Rydberg blockade on a 48-site patch of the kagome lattice, at detuning Δ = 1.5

48 atoms sit on a triangular grid of spacing 1 (dots are empty):
   .   .   .   .   1   .   .   .
 .   .   .   2   .   3   .   .   .
   4   5   6   7   8   9  10   .
 .   .  11   .  12   .  13   .  14
  15  16  17  18  19  20  21  22
 .  23   .  24   .  25   .  26   .
  27  28  29  30  31  32  33  34
35   .  36   .  37   .  38   .   .
   .  39  40  41  42  43  44  45
 .   .   .  46   .  47   .   .   .
   .   .   .  48   .   .   .   .
A radius of 1.9 blockades 150 pairs. No such pair may be doubly excited. In units of half the Rabi frequency, H = −Σ σˣᵢ − Δk on the allowed configurations, where k counts excited atoms and Δ = 1.5. Bound the lowest energy E₀.

Bounds, including those on Hψ/ψ, ⟨k⟩ and the cliques' levels, are rounded outwards (lower ones down, upper ones up). Widths come from the printed bounds.

Keeping the blockade only inside the cliques {1,2,8}, {3,9,10}, {4,5,11}, {6,7,12}, {13,19,20}, {14,21,22}, {15,16,23}, {17,24,29}, {18,25,30}, {26,32,33}, {27,28,35}, {31,37,42}, {34,38,45}, {36,39,40}, {41,46,48}, {43,44,47} enlarges the space, which can only lower the energy. Each clique is then a superatom whose drive grows as √size, with lowest level −(1.5 + √(2.25 + 4×3))/2 > −2.638, so E₀ ≥ −16×2.638 = −42.208. Keeping it inside the larger parts {1…24} and {25…48}, with 6234 and 6234 states, certified diagonalization gives E₀ ≥ −17.170 − 17.170 = −34.34.

Off-diagonal elements are ≤ 0, so E₀ ≥ min Hψ/ψ for any ψ > 0 (Barta). The N(k) configurations with k excitations leave at most F(k) atoms free to be excited. Take ψ = 0.88ᵏ. Then Hψ/ψ (last column) is lowest for an excited set that leaves the most free:
k | N | F | −k/0.88 − 1.5k − 0.88F ≥
0 | 1 | 48 | −42.24
1 | 48 | 44 | −41.36
2 | 978 | 40 | −40.48
3 | 11,144 | 36 | −39.59
4 | 78,858 | 33 | −39.59
5 | 364,524 | 30 | −39.59
6 | 1,129,839 | 27 | −39.58
7 | 2,378,388 | 23 | −38.7
8 | 3,417,018 | 20 | −38.7
9 | 3,350,434 | 17 | −38.69
10 | 2,234,250 | 14 | −38.69
11 | 1,005,306 | 12 | −39.56
12 | 300,202 | 9 | −39.56
13 | 57,702 | 6 | −39.56
14 | 6780 | 4 | −40.43
15 | 440 | 2 | −41.31
16 | 12 | 0 | −42.19
So this ψ gives E₀ ≥ −42.24. From above, ψ = 1.4ᵏ weights the rows by N×1.96ᵏ, mostly k = 7 (3.5%), k = 8 (10.0%), k = 9 (19.2%), k = 10 (25.1%), k = 11 (22.1%), k = 12 (12.9%), k = 13 (4.9%) and k = 14 (1.1%). The unrounded weights give ⟨k⟩ ≥ 10.1384, so E₀ ≤ −(1.5 + 2/1.4)⟨k⟩ ≤ −29.69.

Now let ψ be any function of k. Barta gives E₀ ≥ −39.22 if every ratio r(k) = ψ(k+1)/ψ(k) has F(k)r(k) ≤ 39.22 − 1.5k − k/r(k−1). Rounding each down:
  r(0) = 39.22/48 → 0.817
  r(1) = (39.22 − 1.5 − 1/0.817)/44 → 0.8294
  r(2) = (39.22 − 3 − 2/0.8294)/40 → 0.8452
  r(3) = (39.22 − 4.5 − 3/0.8452)/36 → 0.8658
  then 0.8666, 0.865, 0.8623, 0.8957, 0.9144, 0.9339, 0.9651, 0.9435, 0.9445, 0.9926, 1.0289, 1.0706
and finally 39.22 − 24 − 16/1.0706 ≈ 0.28 ≥ 0. This is a tridiagonal eigenproblem with squared off-diagonals (k+1)F(k) = 48, 88, 120, 144, 165, 180, 189, 184, 180, 170, 154, 144, 117, 84, 60, 32. Rayleigh's upper bound replaces F(k) by its mean (k+1)N(k+1)/N(k), giving 48, 81.5, 103, 113, 116, 112, 103, 91.9, 79.4, 66.7, 54.4, 43.0, 32.5, 23.0, 14.6, 6.98.

Barta's and Rayleigh's bounds, each optimized separately, with parameters counted after symmetry and widths relative to the 5.92 that driving provably gains below −24:
  ψ(k), from the two tridiagonal eigenvalues (16 parameters, 0.3 s): [−39.22, −29.92], 157%
The larger parts do better from below, and narrow that to [−34.34, −29.92], 75%.

Elsewhere ψ(k) gives [−9.97, −9.07] at Δ = −4, [−25.64, −19.74] at Δ = 0, [−44.89, −35.91] at Δ = 2 and [−321.60, −320.34] at Δ = 20. For large Δ the ends approach −16Δ − 32/Δ and −16Δ − 6.98/Δ.